The saturation field of the Hubbard model on a chain with four-rings, pentagons and three sites per cell

Spin-½ electrons move on an infinite one-dimensional lattice with sites A, B and C in each cell. Each cell's bonds, with the far end's cell offset in brackets, are of three types:
  α: A–B, B–C
  β: A–C(1)
  γ: B–A(1), C–B(1)
Coordination numbers are 3 for A and C, and 4 for B.

  H = −Σ_bonds t T_ij + Σ_sites U d_i,

with T_ij = Σ_σ (c†_iσ c_jσ + h.c.), n_i = n_i↑ + n_i↓ and d_i = n_i↑ n_i↓. Here t = 1 and U = 6. There is n = 1 electron per site. A field adds −ω times the total Sᶻ. What is the least ω = ω_c at which the state with all spins up is a ground state?

Bounds are rounded outwards (lower ones down, upper ones up), and Lanczos's values of Δ up; a tiny safety margin can shift even round values. Percentages come from the printed bounds.

A lower bound on ω_c. The polarized state cannot hop, and is an eigenstate of H with energy 0 per site. If one flipped spin changes H by Δ, a dilute gas of them wins for ω < −Δ. Apply −S⁻_A + 2 S⁻_B − S⁻_C, summed over the cells R with phase exp(ikR) at k = 0. Lanczos's recursion from this state has the diagonal elements 0, 6, 6, 6, 6 and squared couplings 12, 13, 7, 883/91. Two vectors give Δ = 3 − √(9 + 12) ≤ −1.5825, and further ones −1.9136, −1.9596 and −1.9691.
A larger basis has every configuration, up to translation, that H reaches in a few steps from a flip within one site. With 159 of them, the lowest Δ is about −1.971 at k = 0, −2.017 at π/6, −2.040 at π/4, −2.039 at π/3, −1.939 at π/2, −1.714 at 2π/3, −1.424 at 5π/6 and −1.252 at π. At k = π/4, the best of 13 values scanned, the proved bounds are:
steps | configurations | ω_c is at least
1 | 13 | 1.6450
2 | 33 | 1.9862
3 | 51 | 2.0316
4 | 69 | 2.0386
6 | 105 | 2.0399
9 | 159 | 2.0400
Going on to 213 configurations adds nothing at this precision.
The flip can also fall apart. A hole at k = π/3 changes H by at most −2.8384, and a distant down electron at k = 0 by at most 2.6278, so ω_c ≥ 0.2106, which is no better.

An upper bound. Spread the terms of one cell of H − ωSᶻ − μ Σ n_i over equivalent places in a cluster operator h, or in several (I, II, …). The whole is then a positive sum of symmetric copies of these, so if all spins up is lowest in each, it is an exact ground state. The table has the least ω for which this was proved, with each type of term's total shared equally and with the shares optimized. In equal sharing, each of several clusters counts once for every symmetric copy that it has per cell. The equivalent sites are A ~ C. Sites are named by position, so B1 is site B of cell 1.
row | sites | bonds | equal weights | optimized | excess over 2.04 | seconds
(a) | A0 B0; A0 C1; B0 A1 | 1α; 1β; 1γ | 4.550 | 4.372 | 114% | 0.1
(b) | A0 B0 A1; A0 B0 C1 | 1α 1γ; 1α 1β | 6.114 | 3.697 | 81% | 0.2
(c) | A0 B0 C1; A0 C1 B2 | 1α 1β; 1β 1γ | 5.678 | 3.765 | 85% | 0.2
(d) | A0 B0 A1 C1 | 1α 1β 1γ | 4.126 | 3.437 | 68% | 0.1
(e) | A0 B1 C1 B2 | 1α 1β 1γ | 4.984 | 3.219 | 58% | 0.1
(f) | A0 B0 C0 B1 C1 | 3α 1β 1γ | 4.940 | 2.931 | 44% | 0.2
(g) | A0 B1 C1 A2 B2 | 2α 1β 2γ | 3.679 | 3.020 | 48% | 0.3
(h) | A0 B0 C0 A1 B1 C1 | 4α 1β 2γ | 2.980 | 2.779 | 36% | 0.6
(i) | A0 B1 C1 A2 B2 C3 | 2α 2β 2γ | 4.537 | 2.899 | 42% | 0.5
(j) | A0 B0 C0 A1 B1 C1 A2 | 4α 1β 3γ | 3.329 | 2.601 | 28% | 3
(k) | A0 C0 A1 B1 C1 A2 B2 | 3α 1β 3γ | 4.046 | 2.759 | 35% | 4

Row (a), with sites numbered from 1 as listed, has bonds α 12 in I, β 12 in II and γ 12 in III. At ω = 4.38 and μ = 3.209, take
  h on I = −2 T_12 + 5.06 d_1 + 2.651 d_2 − 2.795 n_1 − 1.591 n_2 − 2.92 Sᶻ_1 − 2.19 Sᶻ_2.
  h on II = −T_12 + 2.577(d_1 + d_2)/2 − 1.498(n_1 + n_2)/2 − 2.92(Sᶻ_1 + Sᶻ_2)/2.
  h on III = −2 T_12 + 4.363 d_2 + 3.349 d_1 − 2.125 n_2 − 1.618 n_1 − 2.92 Sᶻ_2 − 2.19 Sᶻ_1.
All spins up has −6.941, −2.958 and −6.298. With Sᶻ lower by ½, 1, 3/2, … the lowest levels exceed that by about 0.79, 0.005, 3.45, 5.11 on I; 0.27, 0.003, 1.73, 2.92 on II; 1.10, 0.005, 3.70, 5.11 on III. So ω_c ≤ 4.38. The table's 4.372 has a separate certificate, not shown, with less rounded coefficients.

Row (b) has bonds α 12, γ 23 in I and α 12, β 13 in II. At ω = 3.7 and μ = 2.572, take
  h on I = −1.123 T_12 − 2 T_23 + 0.278 d_1 + 4.201 d_3 + 6.329 d_2 + 0.29 n_1 − 1.672 n_3 − 2.736 n_2 − 1.53 Sᶻ_1 − 2.724 Sᶻ_3 − 2.888 Sᶻ_2.
  h on II = −0.877 T_12 − T_13 + 5.722 d_1 + 1.799 d_3 − 0.329 d_2 − 2.862 n_1 − 0.9 n_3 + 0.164 n_2 − 2.17 Sᶻ_1 − 0.976 Sᶻ_3 − 0.812 Sᶻ_2.
All spins up has −7.689 and −5.577. The levels exceed that by about 0.03, 0.001, 0.70, 1.80, 5.21, 7.14 on I; 0.002, 0.002, 0.40, 0.78, 3.00, 3.96 on II. So ω_c ≤ 3.7. The table's 3.697 has a separate certificate.

Row (f) has bonds α 12 23 45, β 15, γ 34. At ω = 2.94 and μ = 2.803, take
  h = −0.426 T_12 − 0.695 T_23 − 0.879 T_45 − T_15 − 2 T_34 + 2.363 d_1 + 6.515 d_3 + 3.122 d_5 + 0.309 d_2 + 5.691 d_4 − 1.014 n_1 − 3.139 n_3 − 1.453 n_5 − 0.049 n_2 − 2.754 n_4 − 1.365 Sᶻ_1 − 2.853 Sᶻ_3 − 1.662 Sᶻ_5 − 0.682 Sᶻ_2 − 2.258 Sᶻ_4.
All spins up has −12.819. The levels exceed that by about 0.11, 0.005, 0.08, 0.35, 0.96, 1.26, 3.07, 3.99, 7.84, 8.82. So ω_c ≤ 2.94. The table's 2.931 has a separate certificate.

Row (h) has bonds α 12 23 45 56, β 16, γ 24 35. At ω = 2.78 and μ = 2.418, take
  h = −1.168(T_12 + T_56)/2 − 0.832(T_23 + T_45)/2 − T_16 − 2(T_24 + T_35)/2 + 5.257(d_1 + d_6)/2 + 6.743(d_3 + d_4)/2 + 6(d_2 + d_5)/2 − 1.93(n_1 + n_6)/2 − 2.906(n_3 + n_4)/2 − 2.418(n_2 + n_5)/2 − 2.833(Sᶻ_1 + Sᶻ_6)/2 − 2.727(Sᶻ_3 + Sᶻ_4)/2 − 2.78(Sᶻ_2 + Sᶻ_5)/2.
All spins up has −11.424. The levels exceed that by about 0.41, 0.0003, 0.16, 0.24, 1.02, 0.90, 2.42, 3.00, 4.32, 5.52, 7.34, 8.34. So ω_c ≤ 2.78. The table's 2.779 has a separate certificate.

Row (j) is best, and equal weights reach only 2.98. Result: 2.04 ≤ ω_c ≤ 2.601. So no larger complex can lie more than 0.561 per flip below the best of the trial states. The upper bound comes from row (j), by a separate certificate that is not shown.